An angle-dependent inverse-square term in three dimensions

(a) In polar coordinates in three dimensions, let K = −∇² − 1/r + V(θ)/r² with V = 1 − (1/4) cos θ + (1/2) cos²θ (ħ²/2m = 1). Decide whether K is bounded below on states with L_z = 2, and if so enclose its lowest energy E₀ there.
(b) As in (a), with V = 1 − 4 cos θ + (1/2) cos²θ.
(c) As in (a), with V = 1 − 9 cos θ + (1/2) cos²θ.

Bounds are rounded outwards (lower ones down, upper ones up). Gaps and percentages come from the rounded numbers as printed.

(a) Let Λ be the lowest level with L_z = 2 of the angular operator H = L² + V. The radial problem has Λ/r², so by Hardy's inequality K is bounded below in this sector if Λ > −1/4, and not if Λ < −1/4. Writing ψ = f(θ) sin²θ e^(2iϕ) turns H into −Δ + V on f, where Δf = f″ + 5f′ cot θ, with weight sin⁵θ, and V gains the constant 6. With c = cos θ ∈ [−1, 1] and the constant 6 included, V = c²/2 − c/4 + 7.

For real W(θ), integrating ‖f′ + Wf‖² by parts gives H = A†A + U, with A = d/dθ + W and U = V + div W − W², where div W = W′ + 5W cot θ. As A†A ≥ 0, Λ ≥ inf U, and a number lies under U if the difference can be written with no negative term. With W = a sin θ, U = (a² + 1/2)c² + (6a − 1/4)c + 7 − a², and inf U is largest near a = 0.0395. For W = (1/30) sin θ,
  div W = c/5 and W² = 1/900 − c²/900
  U = 451c²/900 − c/20 + 6299/900
  U − 2799/400 = 451c²/900 − c/20 + 1/720 = (9/20)(c − 1/18)² + 23c²/450 ≥ 0
so Λ ≥ 2799/400 = 6.9975.

Take f = 1 + c/15, so that f′ = −(1/15) sin θ. Averaging over the normalized measure, ⟨cⁿ⁺²⟩/⟨cⁿ⟩ = (n + 1)/(n + 7) and odd moments vanish, so ⟨c²⟩ = 1/7 and ⟨c⁴⟩ = 1/21. Then
  norm = ⟨c²/225 + 2c/15 + 1⟩ = 1/1575 + 1 = 1576/1575
  kinetic = ⟨−c²/225 + 1/225⟩ = −1/1575 + 1/225 = 2/525
  potential = ⟨c⁴/450 + 59c³/900 + 112c²/225 + 41c/60 + 7⟩ = 1/9450 + 16/225 + 7 = 66823/9450
and Λ ≤ (2/525 + 66823/9450)/(1576/1575) = 66859/9456 < 7.070538.

So K is bounded below in this sector. Its Friedrichs extension has E₀ = −1/(1 + 2√(Λ + 1/4))², which increases with Λ: E₀ ≥ −1/(1 + 2√(2899/400))² > −0.024535 and E₀ ≤ −1/(1 + 2√(69223/9456))² < −0.024328.

So −0.024535 ≤ E₀ ≤ −0.024328, a gap of 0.85% of the binding energy. Numerically (uncertified) E₀ ≈ −0.0243310. On the same scale the lower bound misses it by 0.84%, and the upper by 0.012%.

(b) With c = cos θ ∈ [−1, 1] and the constant 6 included, V = c²/2 − 4c + 7.

With W = a sin θ, U = (a² + 1/2)c² + (6a − 4)c + 7 − a², and inf U is largest near a = 0.610. For W = (3/5) sin θ,
  div W = 18c/5 and W² = 9/25 − 9c²/25
  U = 43c²/50 − 2c/5 + 166/25
  U − 824/125 = 43c²/50 − 2c/5 + 6/125 = (5/6)(c − 6/25)² + 2c²/75 ≥ 0
so Λ ≥ 824/125 = 6.592.

Take f = 1 + 2c/3, so that f′ = −(2/3) sin θ. Averaging over the normalized measure, ⟨cⁿ⁺²⟩/⟨cⁿ⟩ = (n + 1)/(n + 7) and odd moments vanish, so ⟨c²⟩ = 1/7 and ⟨c⁴⟩ = 1/21. Then
  norm = ⟨4c²/9 + 4c/3 + 1⟩ = 4/63 + 1 = 67/63
  kinetic = ⟨−4c²/9 + 4/9⟩ = −4/63 + 4/9 = 8/21
  potential = ⟨2c⁴/9 − 10c³/9 − 31c²/18 + 16c/3 + 7⟩ = 2/189 − 31/126 + 7 = 2557/378
and Λ ≤ (8/21 + 2557/378)/(67/63) = 2701/402 < 6.718906.

So K is bounded below in this sector. Its Friedrichs extension has E₀ = −1/(1 + 2√(Λ + 1/4))², which increases with Λ: E₀ ≥ −1/(1 + 2√(3421/500))² > −0.025753 and E₀ ≤ −1/(1 + 2√(5603/804))² < −0.025358.

So −0.025753 ≤ E₀ ≤ −0.025358, a gap of 1.6% of the binding energy. Numerically (uncertified) E₀ ≈ −0.0253859. On the same scale the lower bound misses it by 1.4%, and the upper by 0.11%.

(c) With c = cos θ ∈ [−1, 1] and the constant 6 included, V = c²/2 − 9c + 7.

With W = (bc + a) sin θ, U = b²c⁴ + 2abc³ + (a² − b² + 7b + 1/2)c² + (−2ab + 6a − 9)c − a² − b + 7, and inf U is largest near a = 1.36 and b = −0.218. For W = (34/25 − 11c/50) sin θ,
  div W = −77c²/50 + 204c/25 + 11/50 and W² = −121c⁴/2500 + 374c³/625 − 4503c²/2500 − 374c/625 + 1156/625
  U = 121c⁴/2500 − 374c³/625 + 1903c²/2500 − 151c/625 + 6713/1250
  U − 267/50 = (1 − c)[(4356/11875)(c − 19/66)² + c²(8701/47500 − 121c/2500)] ≥ 0
so Λ ≥ 267/50 = 5.34.

Take f = 1 + 3c/2 + 3c²/4, so that f′ = (−3c/2 − 3/2) sin θ. Averaging over the normalized measure, ⟨cⁿ⁺²⟩/⟨cⁿ⟩ = (n + 1)/(n + 7) and odd moments vanish, so ⟨c²⟩ = 1/7, ⟨c⁴⟩ = 1/21 and ⟨c⁶⟩ = 5/231. Then
  norm = ⟨9c⁴/16 + 9c³/4 + 15c²/4 + 3c + 1⟩ = 3/112 + 15/28 + 1 = 25/16
  kinetic = ⟨−9c⁴/4 − 9c³/2 + 9c/2 + 9/4⟩ = −3/28 + 9/4 = 15/7
  potential = ⟨9c⁶/32 − 63c⁵/16 − 231c⁴/16 − 33c³/2 − c²/4 + 12c + 7⟩ = 15/2464 − 11/16 − 1/28 + 7 = 15481/2464
and Λ ≤ (15/7 + 15481/2464)/(25/16) = 20761/3850 < 5.392468.

So K is bounded below in this sector. Its Friedrichs extension has E₀ = −1/(1 + 2√(Λ + 1/4))², which increases with Λ: E₀ ≥ −1/(1 + 2√(559/100))² = −1/(1 + √559/5)² > −0.030472 and E₀ ≤ −1/(1 + 2√(43447/7700))² < −0.030237.

So −0.030472 ≤ E₀ ≤ −0.030237, a gap of 0.78% of the binding energy. Numerically (uncertified) E₀ ≈ −0.0302766. On the same scale the lower bound misses it by 0.65%, and the upper by 0.13%.